Two-electron density-matrix bounds for CHSBr, (6e, 6o)

The model geometry is planar Cs, with these bond lengths in Å: C–S 1.60; C–Br 1.89; C–H 1.10. Angles: Br–C–S 126°, H–C–S 125°. H is the Coulomb Hamiltonian of 6 electrons in the 6 natural orbitals of a ¹A′ CASSCF/cc-pVDZ solution, with 26 inner orbitals (20 a′, 6 a″) kept full. This finite model is defined by its integrals in double precision, and its lower bounds say nothing about the continuum.

Orbitals (Cs labels; main atomic weights):
1 (a′): σ(C–H); H 1s 36%, C 2s 32%, C 2p 23%
2 (a′): σ(C–S); S 3p 43%, C 2p 42%
3 (a″): π(C–S); S 3p 57%, C 2p 42%
4 (a″): π*(C–S); C 2p 54%, S 3p 42%
5 (a′): σ*(C–S); S 3p 41%, C 2s 27%
6 (a′): σ*(C–H); H 1s 52%, C 2p 30%

The determinant Φ with occupations |222000⟩ lies at −3008.3303 hartree. E is H's lowest singlet eigenvalue, in millihartree (mEh) from there, and −E will be called the correlation energy. How closely does each positivity condition bound E, and what does it forbid?

Energy bounds are rounded outwards (lower ones down, upper ones up). The gaps and percentages that follow come from the printed numbers, and are rounded down where marked ≥.

⟨H⟩ is linear in the one- and two-electron density matrices (the moments), so its minimum under conditions that every state obeys is a lower bound, here certified in interval arithmetic. The minimizing moments are called the optimum. With annihilators a, occupations n = a†a and their total N, ⟨B†B⟩ ≥ 0 for any linear combination B of monomials aa (D), a†a† (Q) or a†a (G). For aaa (T1) or a†aa (T2), the three-electron terms cancel in ⟨B†B + BB†⟩ ≥ 0. The moments are spin-invariant, and obey the sum rules ⟨X(N − 6)⟩ = ⟨XS_z⟩ = 0 for X = 1 or a†a. So the 6 electrons form 6 singlet and 9 triplet pairs, as do the 6 holes. The 204 distinct moments fill blocks of these sizes.
operators | A′ | A″
D, Q, spin 0 | 13 | 8
D, Q, spin 1 | 7 | 8
G, spin 0 | 20 | 16
G, spin 1 | 20 | 16
T1, spin 1/2 | 36 | 34
T1, spin 3/2 | 8 | 12
T2, spin 1/2 | 112 | 104
T2, spin 3/2 | 44 | 46

H couples Φ by V = 129 mEh to a function with occupations |220200⟩ that lies Δ = 569 above it, so those two alone reach about Δ/2 − √(V² + Δ²/4) = −28. Full CI (95 ¹A′ functions) gives a state Ψ with the leading weights |222000⟩ 0.938, |220200⟩ 0.032, |211110⟩ 0.010, |022002⟩ 0.0039, |202020⟩ 0.0031, |112002⟩ 0.0022 and occupations 1.980, 1.974, 1.919, 0.082, 0.025, 0.020. Ψ proves E ≤ −78.682 and is numerically exact, so a lower bound's gap to that is its own slack. Among cheaper upper bounds, CISD (31 functions) gives −75.1, CISDT (64 functions) gives −75.6 and CISDTQ (89 functions) gives −78.630.

In the ladder, Pauli caps each spin orbital at one electron. An eigenvalue is the least value of a condition's mean square over B with coefficients of norm 1, and the last column has those below −10⁻⁵ of the next two conditions, at each optimum.
conditions | E ≥ | gap | gap over −E | seconds | eigenvalues
D | −1908 | 1829.318 | 2325% | 0.02 | Q −2.0, G −5.9
D+Pauli | −1212 | 1133.318 | 1440% | 0.02 | Q −1.0, G −3.2
DQ | −315 | 236.318 | 300% | 0.03 | G −0.84, T1 −0.18
DG | −87.11 | 8.428 | 11% | 0.04 | Q −0.027, T1 −0.025
DQG | −84.78 | 6.098 | 7.8% | 0.04 | T1 −0.0054, T2 −0.0085
DQG+T1 | −79.926 | 1.244 | 1.6% | 0.09 | T2 −0.0010
DQG+T2 | −78.896 | 0.214 | 0.27% | 0.3 | –
DQG+T1+T2 | −78.895 | 0.213 | 0.27% | 0.4 | –

D alone lets orbital 1 [σ(C–H)] hold 2.93 electrons, and Pauli closes 38% of the D gap.

The D+Pauli optimum violates Q, for example on orbitals 1 [σ(C–H)] and 2 [σ(C–S)]. Take B₁ = a†₁↑a†₂↓ and B₂ = a†₂↑a†₂↓.
rounded mean of | Ψ | D+Pauli
B₁†B₁ = (1−n₁↑)(1−n₂↓) = 1 − n₁↑ − n₂↓ + n₁↑n₂↓ | 0.002 | 0.828
B₂†B₂ = (1−n₂↑)(1−n₂↓) = 1 − n₂↑ − n₂↓ + n₂↑n₂↓ | 0.005 | −0.181
B₁†B₂ = −(1 − n₂↓)a†₂↑a₁↑ | 0.000 | 0.881
The last column's −0.181 for B₂ is already impossible, and the cross term makes it worse. For B = B₁ − B₂, ⟨B†B⟩ = 0.828 − 0.181 − 2×0.881 = −1.115, against 0.007 in Ψ. In all, Q closes 79% of the D+Pauli gap. Imposing this 2×2 block alone gives E ≥ −1144, or 7.6% of the gain from Q. All of Q on these 2 orbitals gives E ≥ −761, or 50% of that gain.

The DQ optimum violates G, for example on orbitals 2 [σ(C–S)], 3 [π(C–S)], 4 [π*(C–S)] and 5 [σ*(C–S)]. Take B₁ = a†₄↑a₃↑, B₂ = a†₃↓a₄↓ and B₃ = a†₂↑a₅↑.
rounded mean of | Ψ | DQ
B₁†B₁ = n₃↑(1−n₄↑) = n₃↑ − n₃↑n₄↑ | 0.958 | 0.927
B₂†B₂ = (1−n₃↓)n₄↓ = n₄↓ − n₃↓n₄↓ | 0.039 | 0.073
B₃†B₃ = (1−n₂↑)n₅↑ = n₅↑ − n₂↑n₅↑ | 0.009 | 0.072
B₁†B₂ = a†₃↑a₄↑a†₃↓a₄↓ = a†₃↑a†₃↓a₄↓a₄↑ | −0.175 | −0.274
B₁†B₃ = a†₃↑a₄↑a†₂↑a₅↑ = −a†₂↑a†₃↑a₅↑a₄↑ | 0.038 | 0.222
B₂†B₃ = a†₄↓a₃↓a†₂↑a₅↑ = −a†₂↑a†₄↓a₅↑a₃↓ | −0.010 | 0.000
For B = B₁ + 2B₂ − 2B₃, the last column gives ⟨B†B⟩ = 0.927 + 4×0.073 + 4×0.072 − 4×0.274 − 4×0.222 − 8×0.000 = −0.477, against 0.378 in Ψ. In all, G closes 97% of the DQ gap. Imposing this 3×3 block alone gives E ≥ −304, or 4.8% of the gain from G. All of G on these 4 orbitals gives E ≥ −231.5, or 36% of that gain.

The DG optimum violates Q, for example on orbitals 1 [σ(C–H)], 3 [π(C–S)] and 4 [π*(C–S)]. Take B₁ = a†₄↑a†₄↓, B₂ = a†₃↑a†₃↓ and B₃ = a†₁↑a†₁↓.
rounded mean of | Ψ | DG
B₁†B₁ = (1−n₄↑)(1−n₄↓) = 1 − n₄↑ − n₄↓ + n₄↑n₄↓ | 0.952 | 0.950
B₂†B₂ = (1−n₃↑)(1−n₃↓) = 1 − n₃↑ − n₃↓ + n₃↑n₃↓ | 0.033 | 0.041
B₃†B₃ = (1−n₁↑)(1−n₁↓) = 1 − n₁↑ − n₁↓ + n₁↑n₁↓ | 0.006 | 0.007
B₁†B₂ = a₄↓a₄↑a†₃↑a†₃↓ = a†₃↑a†₃↓a₄↓a₄↑ | −0.175 | −0.187
B₁†B₃ = a₄↓a₄↑a†₁↑a†₁↓ = a†₁↑a†₁↓a₄↓a₄↑ | −0.022 | −0.070
B₂†B₃ = a₃↓a₃↑a†₁↑a†₁↓ = a†₁↑a†₁↓a₃↓a₃↑ | 0.005 | −0.002
For B = B₁ + 3B₂ + 3B₃, the last column gives ⟨B†B⟩ = 0.950 + 9×0.041 + 9×0.007 − 6×0.187 − 6×0.070 − 18×0.002 = −0.196, against 0.211 in Ψ. In all, Q closes 28% of the DG gap. Imposing this 3×3 block alone gives E ≥ −86.70, or 18% of the gain from Q. All of Q on these 3 orbitals gives E ≥ −86.67, or 19% of that gain.

The DQG optimum violates T1, for example on orbitals 1 [σ(C–H)], 3 [π(C–S)] and 4 [π*(C–S)]. For B = a₄↑a₃↑a₁↑ (braces are anticommutators), {B†, B} = n₁↑n₃↑n₄↑ + (1−n₁↑)(1−n₃↑)(1−n₄↑) = 1 − n₁↑ − n₃↑ − n₄↑ + n₁↑n₃↑ + n₁↑n₄↑ + n₃↑n₄↑ has the mean 0.0007 in Ψ, but −0.0013 in that optimum. In all, T1 closes 80% of the DQG gap. Imposing this inequality alone gives E ≥ −84.69, or 1.9% of the gain from T1. All of T1 on these 3 orbitals gives E ≥ −84.63, or 3.1% of that gain.

The DQG optimum violates T2, for example on orbitals 2 [σ(C–S)], 3 [π(C–S)], 4 [π*(C–S)] and 5 [σ*(C–S)]. Take B₁ = a†₃↓a₄↑a₂↑ and B₂ = a†₄↓a₅↑a₄↑.
rounded mean of | Ψ | DQG
{B₁†, B₁} = n₂↑(1−n₃↓)n₄↑ + (1−n₂↑)n₃↓(1−n₄↑) = n₃↓ − n₂↑n₃↓ + n₂↑n₄↑ − n₃↓n₄↑ | 0.0386 | 0.0429
{B₂†, B₂} = n₄↑(1−n₄↓)n₅↑ + (1−n₄↑)n₄↓(1−n₅↑) | 0.0043 | 0.0018
{B₁†, B₂} = −[n₄↑ + (1−n₄↑)]a†₂↑a†₄↓a₅↑a₃↓ = −a†₂↑a†₄↓a₅↑a₃↓ | −0.0096 | −0.0115
In the last column the cross term's size exceeds the Cauchy–Schwarz limit √(0.0429×0.0018) = 0.0088. For B = B₁ + 3B₂, ⟨B†B + BB†⟩ = 0.0429 + 9×0.0018 − 6×0.0115 = −0.0099, against 0.0197 in Ψ. In all, T2 closes 96% of the DQG gap. Imposing this 2×2 block alone gives E ≥ −84.71, or 1.2% of the gain from T2. All of T2 on these 4 orbitals gives E ≥ −84.29, or 8.3% of that gain.

T2 closes 83% of the DQG+T1 gap. Its eigenvalue −0.0010 at that optimum belongs to B = 0.54 n₄↑a₃↑ + 0.31 a†₄↓a₄↑a₃↓ − 0.28 a†₃↓a₄↓a₃↑ − 0.25 n₃↓a₃↑ + 0.22 n₄↓a₃↑ + …

The optima's moments, here and above, are uncertified. In this selection, n with no arrow counts both spins, and S is an orbital's spin.
rounded mean of | Ψ | DQG+T1+T2 | DQG+T1 | DQG | DQ
n₁ | 1.980 | 1.980 | 1.980 | 1.976 | 1.860
n₂ | 1.974 | 1.974 | 1.972 | 1.973 | 1.856
n₃ | 1.919 | 1.919 | 1.918 | 1.911 | 1.854
n₄ | 0.082 | 0.082 | 0.084 | 0.090 | 0.146
n₅ | 0.025 | 0.025 | 0.026 | 0.028 | 0.144
n₆ | 0.020 | 0.020 | 0.020 | 0.023 | 0.140
a†₄↑a†₄↓a₃↓a₃↑ | −0.175 | −0.175 | −0.177 | −0.180 | −0.274
a†₆↑a†₆↓a₁↓a₁↑ | −0.064 | −0.064 | −0.064 | −0.069 | −0.118
a†₅↑a†₅↓a₂↓a₂↑ | −0.058 | −0.059 | −0.059 | −0.062 | −0.122
S₃·S₄ | −0.008 | −0.008 | −0.008 | −0.006 | −0.003
S₂·S₅ | −0.007 | −0.007 | −0.008 | −0.008 | 0.000

So −78.895 ≤ E ≤ −78.682. CISD provably holds at least 75.1/84.78 ≥ 88.5% of the correlation energy by DQG, and 75.1/78.895 ≥ 95.1% by DQG+T1+T2.